Eleven impenetrable particles of unequal masses

Point particles of masses 3, 1, 2, 4, 4, 3, 6, 6, 6, 4 and 6 keep that order in a hard box of length 1. H = −Σ(1/mᵢ)∂ᵢ², and ψ vanishes at every contact, so this is a billiard in an 11-simplex. Bound its ground energy E, in units of π².

Bounds are rounded outwards (lower ones down, upper ones up). Percentages come from the printed bounds.

Equal masses m are free fermions with E = 506/m, and adding mass lowers E, so 253/3 ≤ E ≤ 506.

Let s₀, …, s₁₁ be the gaps. Their product φ is positive, and its local energy Hφ/φ, whose minimum is a lower bound (Barta), is 2/(3s₀s₁) + 2/(s₁s₂) + 1/(s₂s₃) + 1/(2s₃s₄) + 1/(2s₄s₅) + 2/(3s₅s₆) + 1/(3s₆s₇) + 1/(3s₇s₈) + 1/(3s₈s₉) + 1/(2s₉s₁₀) + 1/(3s₁₀s₁₁). Apply AM–GM with the weights (6, 8, 6, 4, 4, 6, 4, 4, 4, 5, 5)/56. The resulting monomial is least at s = (6, 14, 14, 10, 8, 10, 10, 8, 8, 9, 10, 5)/112, so π²E ≥ 8×56³/(5⁵·6⁶·8³²·9⁹·10⁴⁰·12⁶·14²⁸·16⁸·18¹²·20⁵·24¹²·30⁵)^(1/56), or E ≥ 89.20.

Dropping the kinetic energy of every (k + 1)-th particle turns it into a wall that may stand anywhere. A block between walls costs e/length², and by Hölder the blocks together cost at least (Σ∛e)³. Unequal blocks are triangles and tetrahedra, certified by finite elements. Their e and all cube roots are rounded down.

k | frozen particles | blocks' masses and e | cost
1 | 1, 3, 5, 7, 9, 11 | (1) 1; (4) 1/4; (3) 1/3; (6) 1/6; (4) 1/4 | (1 + 0.629 + 0.693 + 0.550 + 0.629)³ ≥ 42.91
1 | 2, 4, 6, 8, 10 | (3) 1/3; (2) 1/2; (4) 1/4; (6) 1/6; (6) 1/6; (6) 1/6 | (0.693 + 0.793 + 0.629 + 0.550 + 0.550 + 0.550)³ ≥ 53.36
2 | 1, 4, 7, 10 | (1, 2) 3.643; (4, 3) 1.450; (6, 6) 5/6; (6) 1/6 | (1.538 + 1.131 + 0.941 + 0.550)³ ≥ 71.99
2 | 2, 5, 8, 11 | (3) 1/3; (2, 4) 1.821; (3, 6) 1.214; (6, 4) 1.031 | (0.693 + 1.221 + 1.066 + 1.010)³ ≥ 63.52
2 | 3, 6, 9 | (3, 1) 3.111; (4, 4) 5/4; (6, 6) 5/6; (4, 6) 1.031 | (1.459 + 1.077 + 0.941 + 1.010)³ ≥ 90.33
3 | 1, 5, 9 | (1, 2, 4) 7.518; (3, 6, 6) 3.054; (4, 6) 1.031 | (1.958 + 1.450 + 1.010)³ ≥ 86.23
3 | 2, 6, 10 | (3) 1/3; (2, 4, 4) 4.581; (6, 6, 6) 7/3; (6) 1/6 | (0.693 + 1.660 + 1.326 + 0.550)³ ≥ 75.63
3 | 3, 7, 11 | (3, 1) 3.111; (4, 4, 3) 3.888; (6, 6, 4) 2.713 | (1.459 + 1.572 + 1.394)³ ≥ 86.64
3 | 4, 8 | (3, 1, 2) 7.924; (4, 3, 6) 3.381; (6, 4, 6) 2.662 | (1.993 + 1.500 + 1.385)³ ≥ 116.0

Each particle moves in k of its k + 1 rows, so E ≥ 42.91 + 53.36 ≥ 96.27, E ≥ (71.99 + 63.52 + 90.33)/2 ≥ 112.9 and E ≥ (86.23 + 75.63 + 86.64 + 116.0)/3 ≥ 121.5. From above, try Πsᵃ, with a power a for each gap.

gap | adjacent Σ1/m | a | Σ(1/m)/(2a − 1) | mean s
s₀ | 1/3 | 5/4 | 2/9 | 3.5/46.5 = 0.075
s₁ | 1/3 + 1 = 4/3 | 2 | 4/9 | 5/46.5 = 0.108
s₂ | 1 + 1/2 = 3/2 | 2 | 1/2 | 5/46.5 = 0.108
s₃ | 1/2 + 1/4 = 3/4 | 3/2 | 3/8 | 4/46.5 = 0.086
s₄ | 1/4 + 1/4 = 1/2 | 3/2 | 1/4 | 4/46.5 = 0.086
s₅ | 1/4 + 1/3 = 7/12 | 3/2 | 7/24 | 4/46.5 = 0.086
s₆ | 1/3 + 1/6 = 1/2 | 3/2 | 1/4 | 4/46.5 = 0.086
s₇ | 1/6 + 1/6 = 1/3 | 5/4 | 2/9 | 3.5/46.5 = 0.075
s₈ | 1/6 + 1/6 = 1/3 | 5/4 | 2/9 | 3.5/46.5 = 0.075
s₉ | 1/6 + 1/4 = 5/12 | 5/4 | 5/18 | 3.5/46.5 = 0.075
s₁₀ | 1/4 + 1/6 = 5/12 | 5/4 | 5/18 | 3.5/46.5 = 0.075
s₁₁ | 1/6 | 1 | 1/6 | 3/46.5 = 0.065

With Σ(2a + 1) = 46.5 and the fourth column's sum, Dirichlet's integral gives π²E ≤ 45.5×44.5×(7/2)/4. A polynomial factor improves on it:

degree | terms | E ≤ | excess over 121.5 | time
0 | 1 | 179.6 | 48% | 9 ms
1 | 12 | 176.5 | 45% | 10 ms
2 | 78 | 163.9 | 35% | 20 ms
3 | 364 | 159.9 | 32% | 0.4 s

So 121.5 ≤ E ≤ 159.9, where the lower bound is that of k = 3. The last trial state has the mean gaps (0.072, 0.115, 0.118, 0.094, 0.083, 0.085, 0.081, 0.071, 0.071, 0.076, 0.076, 0.058).